Ground state of 16 particles with the Yukawa repulsion exp(−r)/r on an open cylinder

16 identical classical particles lie on the cylinder ρ = 1, 0 ≤ z ≤ 2 (ρ is the distance from the z axis). Each of the 120 pairs adds v = exp(−r)/r, with r the straight-line distance. Enclose the lowest energy E₀ over all configurations.

Bounds, including the cost of any other n, are rounded outwards (lower ones down, upper ones up). Gaps come from the printed bounds, and shares of the gap are rounded so that they add up.

The tangent in r² at r = 2.07 gives v ≥ 0.15453 − 0.021838r² (rounded outwards). All points lie in a ball of squared radius 2, so Σ_pairs r² ≤ 512, and E₀ ≥ 7.36. A regular 16-gon at ρ = 1 has the distances 0.39, 0.765, 1.111, 1.414, 1.663, 1.848, 1.962, 2. Unrounded, they give v = 1.735, 0.6078, 0.2963, 0.1719, 0.1140, 0.08529, 0.07170, 0.06767, so E₀ ≤ 49.9.

The best of 600 numerical descents (point group D2h), with its particles grouped by place on the meridian, and with distances and energies from the unrounded positions:
particles | ρ | z | azimuths φ (°) | nearest r | Σv within
6 | 1 | 0 | 0 57 119 180 237 299 | 0.96 to 1.02 | 3.0296
4 | 1 | 1 | 77 160 257 340 | 1.056 | 0.8323
6 | 1 | 2 | 0 57 119 180 237 299 | 0.96 to 1.02 | 3.0296
Pairs between rows add 3.5396 (1 with 2), 1.4269 (1 with 3), 3.5396 (2 with 3). The total, verified and rounded up, gives E₀ ≤ 15.398.

Let K(x, x′) = Σ_m K_m(s, s′) cos m(φ − φ′), s being the place on the meridian. If each K_m is a positive semidefinite form in a few functions of s, then Σ_ij K, with i = j included, is a sum of squares. Subtracting it and sharing the one-body terms among the pairs gives E₀ ≥ 120 min [v − 2K(x, x′) + W(x) + W(x′)] with W = −K(x, x)/15. With functions adapted to the trial configuration above, a semidefinite program picks K at sampled positions, and the minimum is then bounded rigorously on small cells that cover all positions. Its dual, the relaxed optimum, is a pair distribution that no configuration need have. The table gives its (uncertified) particle count and mean z in zones cut midway between the rows above. Gaps are relative to 16a|v′(a)| = 12.0, with a = 0.989 the median nearest distance.
functions for m = 0, 1, … | relaxed optimum | lower bound | gap | seconds
4 2 1 | 7.96 at ≈0, 0.09 at 1, 7.95 at 2 | 10.87 | 38% | 5.8
4 3 3 2 | 6.5 at ≈0, 3.01 at 1, 6.49 at 2 | 14.35 | 8.7% | 6.1
6 4 4 4 3 2 | 6.12 at ≈0, 3.75 at 1, 6.13 at 2 | 15.334 | 0.53% | 6.8
8 6 6 6 5 5 4 3 | 6.08 at ≈0, 3.84 at 1, 6.08 at 2 | 15.370 | 0.23% | 7.9
10 9 9 8 8 7 7 6 5 4 3 1 | 6.06 at ≈0, 3.88 at 1, 6.06 at 2 | 15.378 | 0.17% | 13

A harmonic costs nothing on a thin ring where its own sum vanishes. On the trial's first row of 6, the unrounded angles give Σ_ij cos m(φ − φ′) = 0, 0.03, 0, 0.12, 0, 35.47, 0, 0.41, 0, 0.83, 0 for m = 1 to 11. Of the best kernel's gap of 0.020 (with shares from unrounded values), 68% is the trial's Σ_ij K, led by m = 4 (31%), m = 2 (24%), m = 0 (6%) and m = 6 (5%). Passing from sampled positions to whole cells loses 13%, and the rest is pairs above the minimum.

The number n of particles with 0.5 < z < 1.5 is 4 in the trial and 3.88 in the best kernel's relaxed optimum. Once n is fixed, pairs with two, one or no particles there can have separate minima. For n = 4 a new kernel gives 6 × 0.127172 + 48 × 0.130316 + 66 × 0.126714 ≥ 15.381. One more kernel is made for n = 0 to 3 together and one for n = 5 to 16 together (33 s in all), and each n takes the best bound from any kernel, the earlier ones included:
n | E, at least
0 to 1 | 15.807
2 | 15.655
3 | 15.430
4 | 15.381
5 | 15.597
6 | 15.952
7 to 16 | 16.304
Every ground state thus has n = 4, and any other n costs at least 0.032 more. In all, 15.381 ≤ E₀ ≤ 15.398, a gap of 0.14% against the tangent's 67%.